Energy bounds for the spin-½ Ising–Heisenberg chain with bonds from the substitution A → AB, B → BAA

An infinite chain has spins Sₙ of length ½ (ħ = 1). A bond of type A adds 0.5 SᶻₙSᶻₙ₊₁ to H, and one of type B adds Sₙ·Sₙ₊₁. The letters are those of the infinite word that A → AB, B → BAA generates. Bound the ground-state energy per site, e.

Bounds are rounded outwards (lower ones down, upper ones up). Gaps come from the printed bounds.

The word begins ABBAABAAABABBAAABABABBAA. The letter counts transform by [[1, 2], [1, 1]], with leading eigenvalue 1 + √2, so A and B have frequencies 2 − √2 and −1 + √2. Counting longer words in the substituted ones gives theirs likewise. Share each term equally among the windows of three spins that hold it. H is the sum of the windows' operators, so e is at least the mean of their lowest levels.

bonds | frequency | operator | lowest level
AA | (2 − √2)/2 | 0.25 Sᶻ₁Sᶻ₂ + 0.25 Sᶻ₂Sᶻ₃ | −0.125
AB | (2 − √2)/2 | 0.25 Sᶻ₁Sᶻ₂ + 0.5 S₂·S₃ | −(2 + √17)/16 ≈ −0.3827
BA | (2 − √2)/2 | 0.5 S₁·S₂ + 0.25 Sᶻ₂Sᶻ₃ | −(2 + √17)/16 ≈ −0.3827
BB | (−4 + 3√2)/2 | 0.5 S₁·S₂ + 0.5 S₂·S₃ | −0.5

So e ≥ −0.3215.

On four spins equal shares give −0.3125. Shares may depend on the word, if they still add up along the chain. These optimized and rounded ones do better:

bonds | frequency | operator | lowest level
AAA | (−4 + 3√2)/2 | 0.5 Sᶻ₂Sᶻ₃ | −0.125
AAB | 3 − 2√2 | 0.2 Sᶻ₂Sᶻ₃ + 0.1 S₃·S₄ | −(1 + 2√2)/40 ≈ −0.0957
ABA | 3 − 2√2 | 0.3 Sᶻ₁Sᶻ₂ + 0.8 S₂·S₃ + 0.3 Sᶻ₃Sᶻ₄ | −(4 + √73)/20 ≈ −0.6272
ABB | (−4 + 3√2)/2 | 0.3 Sᶻ₁Sᶻ₂ + 0.5 S₂·S₃ + 0.4 S₃·S₄ | −0.5018
BAA | 3 − 2√2 | 0.1 S₁·S₂ + 0.2 Sᶻ₂Sᶻ₃ | −(1 + 2√2)/40 ≈ −0.0957
BAB | (−4 + 3√2)/2 | 0.1 S₁·S₂ − 0.1 Sᶻ₂Sᶻ₃ + 0.1 S₃·S₄ | −(2 + √17)/40 ≈ −0.1531
BBA | (−4 + 3√2)/2 | 0.4 S₁·S₂ + 0.5 S₂·S₃ + 0.3 Sᶻ₃Sᶻ₄ | −0.5018

So e ≥ −0.2960.

On five spins equal shares give −0.3053. These optimized and rounded ones do better:

bonds | frequency | operator | lowest level
AAAB | (−4 + 3√2)/2 | 0.25 Sᶻ₂Sᶻ₃ | −0.0625
AABA | (−4 + 3√2)/2 | 0.5 Sᶻ₂Sᶻ₃ + 0.5 S₃·S₄ | −(1 + √5)/8 ≈ −0.4045
AABB | (10 − 7√2)/2 | 0.5 Sᶻ₂Sᶻ₃ + 0.5 S₃·S₄ + 0.5 S₄·S₅ | −0.5948
ABAA | (10 − 7√2)/2 | 0.5 S₂·S₃ + 0.5 Sᶻ₃Sᶻ₄ | −(1 + √5)/8 ≈ −0.4045
ABAB | (−4 + 3√2)/2 | 0.25 S₂·S₃ + 0.25 Sᶻ₃Sᶻ₄ | −(1 + √5)/16 ≈ −0.2023
ABBA | (−4 + 3√2)/2 | 0.25 S₂·S₃ + 0.25 S₃·S₄ + 0.25 Sᶻ₄Sᶻ₅ | −0.2974
BAAA | (−4 + 3√2)/2 | 0.25 Sᶻ₃Sᶻ₄ | −0.0625
BAAB | (10 − 7√2)/2 | 0 | 0
BABA | (10 − 7√2)/2 | 0.25 S₁·S₂ + 0.25 Sᶻ₂Sᶻ₃ + 0.5 S₃·S₄ | −(3 + √37)/16 ≈ −0.5677
BABB | −7 + 5√2 | 0.25 S₁·S₂ + 0.25 Sᶻ₂Sᶻ₃ + 0.5 S₃·S₄ + 0.5 S₄·S₅ | −0.6968
BBAA | (−4 + 3√2)/2 | 0.25 S₁·S₂ + 0.25 S₂·S₃ + 0.25 Sᶻ₃Sᶻ₄ | −0.2974

So e ≥ −0.2893.

From above, cut the chain into blocks in symmetrized ground states, so that cut bonds average to zero. For example, open blocks have ground energies −0.125 for A, −0.750 for B, −0.375 for AAA, −0.890 for AAB, −0.809 for ABA, −1.090 for ABB and −1.508 for BAB. Optimized cuts give e ≤ −0.243 for blocks of up to 2 spins, −0.272 for 4, −0.2780 for 6, −0.2808 for 8, −0.2824 for 10, −0.2827 for 12 and −0.2839 for 14. With up to six, the main blocks are BBAA (35% of the spins), BAAAB (19%) and BABBA (12%). After 8 substitutions A and B become blocks of 985 and 1393 spins that tile the chain with the frequencies of A and B. On them, matrix-product states of bond dimension 16 have energies of at most −281.656 and −398.368, so the mean energy over the mean length gives e ≤ −0.28596.

In the optimized lower bounds below, each window may pass to the next any operator on their common spins, which can beat the shares printed above. A gap is the distance to −0.28596, as a fraction of |e| ≈ 0.28596.

spins | words | equal shares | gap | optimized | gap | time
3 | 4 | −0.3215 | 12% | −0.3215 | 12% | 0.2 s
4 | 7 | −0.3125 | 9.3% | −0.2921 | 2.1% | 0.7 s
5 | 11 | −0.3053 | 6.8% | −0.2872 | 0.43% | 2 s
6 | 15 | −0.302 | 5.6% | −0.28692 | 0.34% | 4 s

Hence −0.28692 ≤ e ≤ −0.28596. The lower bound comes from the optimized windows of six spins in this table, by a separate certificate that is not printed.